Free energy of a mixed-spin Heisenberg cluster on an antiprism over a 4-gon

Quantum spins a, c, e, g of size 1/2 and b, d, f, h of size 3/2 have H = ΣJ S·S′ = a·b + a·h + b·c + c·d + d·e + e·f + f·g + g·h + 2 (a·c + a·g + b·d + b·h + c·e + d·f + e·g + f·h). With ħ and Boltzmann's constant 1, bound F = −T ln Z at T = 5.

Bounds are rounded outwards (lower ones down, upper ones up), and the gaps between them come from the printed numbers.

There are 2⁴ × 4⁴ = 4096 states. With X = S(S + 1) = 3/4 and 15/4, the means mₙ of Hⁿ over them are m₁ = 0, m₂ = ΣJ²XX′/3 = (8×(3/4)×(15/4) + 4×4×(3/4)² + 4×4×(15/4)²)/3 = 171/2 and, with eight triangles, abc, abh, agh, bcd, cde, def, efg and fgh, m₃ = (2/3)ΣΠ(JX) − ΣJ³XX′/6 = (2/3)(4×135/32 + 4×675/32) − (981/2)/6 = −57/4. Exact integer traces give the next ones as 350469/16, −137475/16, 530515377/64, −532660989/128.

Adding angular momenta, a·(b + h) ≥ −2, 2 c·(a + e) ≥ −2, 2 g·(a + e) ≥ −2, c·(b + d) ≥ −2, 2 d·(b + f) ≥ −12, 2 h·(b + f) ≥ −12, e·(d + f) ≥ −2 and g·(f + h) ≥ −2, so H ≥ −36. Parallel spins give the ceiling 26.

Z/4096 is the mean over the spectrum of φ(x) = exp(−(1/5)x), whose derivatives alternate in sign. A Gauss, Radau or Lobatto rule replaces the spectrum by a few weighted nodes with the same first K moments. It fixes none, one or both of those two ends as nodes, and the others are the roots of an orthogonal polynomial. By Hermite's remainder it overestimates Z if it has a node at −36, and otherwise underestimates it.
K = 2: Radau gives (19/307) φ(−36) + (288/307) φ(19/8) ≈ 82.90 + 0.58, so F ≥ −63.712.
   Radau gives 0.8877 φ(−171/52) + (171/1523) φ(26) ≈ 1.7136 + 0.0006, so F ≤ −44.283.
K = 3: Lobatto gives 0.02755 φ(−36) + 0.9001 φ(−0.9885) + 0.07236 φ(26) ≈ 36.90 + 1.10 + 0.0004, so F ≥ −59.777.
   Gauss, from the roots of 6x² + x − 513, gives 0.4955 φ(−9.330) + 0.5045 φ(9.164) ≈ 3.202 + 0.081, so F ≤ −47.532.
K = 4: Radau, from the roots of 366168x² − 1806708x − 26871491, gives 0.0086516 φ(−36) + 0.615378 φ(−6.44766) + 0.3760 φ(11.38) ≈ 11.588 + 2.234 + 0.039, so F ≥ −54.735.
   Radau, from the roots of 542488x² + 4137176x − 33075105, gives 0.317251 φ(−12.5028) + 0.6525874 φ(4.87646) + 0.03016141 φ(26) ≈ 3.867 + 0.246 + 0.0002, so F ≤ −48.659.
K = 5: Lobatto, from the roots of x² + 2.89354x − 65.6478, gives 0.0040532 φ(−36) + 0.427605 φ(−9.67726) + 0.5460 φ(6.784) + 0.02230 φ(26) ≈ 5.4290 + 2.9621 + 0.1406 + 0.0001, so F ≥ −52.308.
   Gauss, from the roots of x³ + 0.25515x² − 256.15x − 7.5655, gives 0.16511 φ(−16.118) + 0.6662 φ(−0.02953) + 0.1687 φ(15.89) ≈ 4.1473 + 0.6701 + 0.0070, so F ≤ −49.457.
K = 6: Radau, from the roots of x³ − 5.6981x² − 226.77x + 429.32, gives 0.001587 φ(−36) + 0.24169 φ(−13.483) + 0.6325 φ(1.836) + 0.1242 φ(17.35) ≈ 2.126 + 3.584 + 0.438 + 0.004, so F ≥ −50.673.
   Radau, from the roots of x³ + 10.101x² − 181.06x − 607.88, gives 0.10463 φ(−18.211) + 0.5832 φ(−3.004) + 0.2995 φ(11.11) + 0.01265 φ(26) ≈ 3.994 + 1.064 + 0.032 + 7×10⁻⁵, so F ≤ −49.725.

Twenty traces took 20 s. Gaps are relative to −T ln 4096 − F, which is 8.31 at the last row's midpoint, and some odd K are skipped.
K | F ≥ | F ≤ | gap
6 | −50.673 | −49.725 | 11%
7 | −50.149 | −49.846 | 3.6%
8 | −49.968 | −49.885 | 1.0%
9 | −49.917 | −49.896 | 0.25%
10 | −49.9054 | −49.9004 | 0.060%
12 | −49.90161 | −49.90139 | 0.0026%
14 | −49.9014439 | −49.9014372 | 8.1×10⁻⁵%
For the lower bound at K = 6, the bond-by-bond floor −46 gives −51.745, and the floor −28.10 from a certified diagonalization gives −50.208.

The susceptibility has χT = tr M²e^(−H/T)/Z, with M = ΣSᶻ. The same rules bound that trace, on the spectrum weighted by M², and it is divided by the opposite bound on Z. The mean of M² over all states is ΣX/3 = 6, that of M²H is (2/9)ΣJXX′ = 31, and higher powers of H give 678, 33121/4, 797003/4, 51885251/16. With K = 12:
T | F ≥ | F ≤ | χT ≥ | χT ≤
20 | −168.498 | −168.497 | 4.644 | 4.645
10 | −87.460 | −87.459 | 3.624 | 3.625
5 | −49.902 | −49.901 | 2.306 | 2.307
5/2 | −34.91 | −34.81 | 1.18 | 1.31
5/4 | −32.64 | −29.31 | 0.03 | 21.87